The ³L terms of g¹⁴ with a reversed quadrupole force: a test of Hund's first rule by pair counting

14 electrons occupy the 18 states of one l = 4 shell, without spin–orbit coupling. With n_λ the number of pairs of orbital angular momentum λ,
H = 79 n₀ − 100 n₁ − 46 n₂ − 53 n₃ + 23 n₄ + 31 n₅ + 72 n₆ − 2 n₇ − 38 n₈,
scaled and rounded from Coulomb repulsion on a sphere's surface, with the monopole part dropped and the quadrupole part reversed. Bound E, the lowest of the four ³L terms, and compare it with the term that Hund's rules pick.

Bounds are rounded outwards (lower ones down, upper ones up), the certificate's collected terms down, and the distance to Hund's term down. Gaps and percentages come from the printed numbers.

Hund's term ⁵N occurs once and contains the determinant with m = 4, …, −4 up and m = 4, 3, 2, 1, 0 down. That has n₀ = 5/9, n₁ = 5, n₂ = 25/9, n₃ ≈ 12.17, n₄ = 5, n₅ ≈ 20.02, n₆ = 65/9, n₇ ≈ 28.81 and n₈ = 85/9, so, from the unrounded numbers, E(⁵N) ≈ −389.97.

Minimizing ⟨H⟩ over mean n_λ ≥ 0, under conditions that every state obeys, bounds E from below. Of the 91 pairs, spin 1 makes Y = n₁ + n₃ + n₅ + n₇ = S(S + 1)/2 + 3·14·12/8 = 64 triplets. L = 8 fixes X = 2 n₁ + 6 n₂ + 12 n₃ + 20 n₄ + 30 n₅ + 42 n₆ + 56 n₇ + 72 n₈ at 72 + 14·12·20 = 3432. So E ≥ −4957.9, at n₁ ≈ 38.81, n₇ = 680/27 and n₈ = 27. The squares of the charge and spin multipoles of rank k ≤ 8 can't be negative: G_k = 14 + 2 Σ R_k n_λ ≥ 0 and G′_k = 42 + 2 (Σ_(λ odd) − 3 Σ_(λ even)) R_k n_λ ≥ 0, with the 6j symbol R_k = 9(−1)^λ{4 4 λ; 4 4 k}. The four holes form pairs too. In a channel of w = 2λ + 1 (singlet) or 3(2λ + 1) (triplet) states, reordering the operators counts h_λ = n_λ + w(1 − 2·14/18) ≥ 0 of them, so n₀ ≥ 5/9, n₁ ≥ 5, n₂ ≥ 25/9, n₃ ≥ 35/3, n₄ ≥ 5, n₅ ≥ 55/3, n₆ ≥ 65/9, n₇ ≥ 25 and n₈ ≥ 85/9. With v particles unpaired (the seniority), the quasi-spin Casimir gives n₀ = (14 − v)(6 − v)/36. Only v = 4 occurs here, so n₀ = 5/9.

Each step imposes the violated condition that raises the bound most. Only the closest runners-up are named, and bounds come from the unrounded minima.
1. G₈ = 14 + (24310 n₀ − 19448 n₁ + 12376 n₂ − 6188 n₃ + 2380 n₄ − 680 n₅ + 136 n₆ − 17 n₇ + n₈)/12155 is −48.1 there. Imposing G₈ ≥ 0 gives E ≥ −3188.1, at n₂ ≈ 5.77, n₃ ≈ 38.98, n₇ ≈ 25.02 and n₈ ≈ 21.23. In its place, n₅ ≥ 55/3 would give −3487.8, G′₃ (which was −79) would give −3705.8 and G′₁ (which was −141) would give −3762.2.
2. Imposing n₅ ≥ 55/3 gives E ≥ −2203.8, at n₂ ≈ 3.24, n₃ ≈ 31.94, n₅ = 55/3, n₇ ≈ 13.73 and n₈ ≈ 23.76. In its place, n₆ ≥ 65/9 would give −2241.9, G′₂ (which was −39) would give −2325.9 and n₄ ≥ 5 would give −2734.9.
3. G′₂ = 42 − (4620 n₀ − 1309 n₁ + 2649 n₂ − 334 n₃ − 690 n₄ + 665 n₅ − 2373 n₆ + 392 n₇ + 2352 n₈)/770 is −50.7 there. Imposing G′₂ ≥ 0 gives E ≥ −1069.4, at n₂ ≈ 1.51, n₃ ≈ 28.64, n₅ = 55/3, n₆ ≈ 8.66, n₇ ≈ 17.02 and n₈ ≈ 16.84. In its place, n₆ ≥ 65/9 would give −1257.6.
4. Imposing n₀ ≥ 5/9 gives E ≥ −998.4, at n₀ = 5/9, n₂ ≈ 0.591, n₃ ≈ 29.00, n₅ = 55/3, n₆ ≈ 8.81, n₇ ≈ 16.67 and n₈ ≈ 17.04. In its place, n₄ ≥ 5 would give −1023.5.
5. Imposing n₄ ≥ 5 gives E ≥ −951.3, at n₀ = 5/9, n₁ ≈ 1.85, n₃ ≈ 23.83, n₄ = 5, n₅ = 55/3, n₆ ≈ 5.68, n₇ ≈ 19.98 and n₈ ≈ 15.76. In its place, G′₁ (which was −73) would give −991.5.
6. Imposing n₆ ≥ 65/9 gives E ≥ −748.3, at n₀ = 5/9, n₁ ≈ 2.42, n₃ ≈ 22.09, n₄ = 5, n₅ = 55/3, n₆ = 65/9, n₇ ≈ 21.16 and n₈ = 128/9. In its place, G′₁ (which was −47) would give −946.9.
7. G′₁ = 42 + (60 n₀ − 19 n₁ + 51 n₂ − 14 n₃ + 30 n₄ − 5 n₅ − 3 n₆ + 8 n₇ − 48 n₈)/10 is −37.9 there. Imposing G′₁ ≥ 0 gives E ≥ −737.1, at n₀ = 5/9, n₁ ≈ 7.65, n₂ = 284/99, n₃ ≈ 11.37, n₄ = 5, n₅ = 55/3, n₆ = 65/9, n₇ ≈ 26.65 and n₈ ≈ 11.35. In its place, n₂ ≥ 25/9 would give −737.5.
8. G₃ = 14 − (770 n₀ + 539 n₁ + 167 n₂ − 191 n₃ − 365 n₄ − 245 n₅ + 119 n₆ + 392 n₇ − 196 n₈)/385 is −0.607 there. Imposing G₃ ≥ 0 gives E ≥ −727.5, at n₀ = 5/9, n₁ ≈ 7.38, n₂ = 284/99, n₃ ≈ 11.70, n₄ = 5, n₅ = 55/3, n₆ = 65/9, n₇ ≈ 26.59 and n₈ ≈ 11.35. In its place, n₃ ≥ 35/3 would give −728.5.
Now all 25 hold. For a certificate, subtract the conditions with rounded multipliers, collect terms, and give all 91 pairs the lowest coefficient:
H ≥ H − 51.128 h₅ − 149.13 h₀ − 48.623 h₄ − 119.79 h₆ − 9.0382 G′₁ − 15.806 G₃ − 29.544 (Y − 64) − 1.2511 (X − 3432)
≥ 7712.164 − 92.748 n₀ − 92.746 n₁ − 92.746 n₂ − 92.746 n₃ − 92.745 n₄ − 92.745 n₅ − 92.740 n₆ − 92.743 n₇ − 92.743 n₈
≥ 7712.164 − 91·92.748 ≥ −728.0. The unrounded certificate, which isn't printed, proves the stronger −727.5.

The best ³L vector in 16 determinants, with n_λ ≈ 0.56, 5.71, 3.14, 12.83, 5.13, 18.91, 7.24, 26.55, 10.93, gives E ≤ −594.9. Its excess of 133.1 over −728.0 comes from the certificate's terms (multiplier times value in the unrounded state), led by 15.806·3.10 for G₃ (37%), 9.0382·5.07 for G′₁ (34%), 51.128·0.580 for h₅ (22%) and 48.623·0.130 for h₄ (5%). The linear program (7 ms) leaves a gap of 65% of 204.9, that vector's distance to ⁵N. For O cubic in the fermion operators, O†O + OO† ≥ 0 has no three-body part. These T1 and T2 conditions (0.1 s) raise the bound to −684.3 (gap 44%).
So −294.4 ≤ E − E(⁵N) ≤ −204.9, with the lower bound from the run with T1 and T2, whose own certificate isn't printed. The trial state proves that ⁵N isn't the ground term.

Lower and upper bounds on the lowest term of each of these types, measured from ⁵N:
term | how many | linear program | + T1, T2 | at most
³G | 5 | −385.0 | −354.3 | −222.4
³H | 7 | −377.7 | −343.0 | −164.5
³I | 5 | −369.0 | −329.3 | −164.3
³K | 6 | −357.7 | −313.1 | −257.7
³L | 4 | −337.6 | −294.4 | −204.9
³M | 4 | −313.5 | −273.2 | −144.9
³N | 2 | −279.8 | −249.2 | −82.5
³O | 2 | −239.9 | −222.1 | −70.3
³Q | 1 | −196.3 | −175.4 | 14.6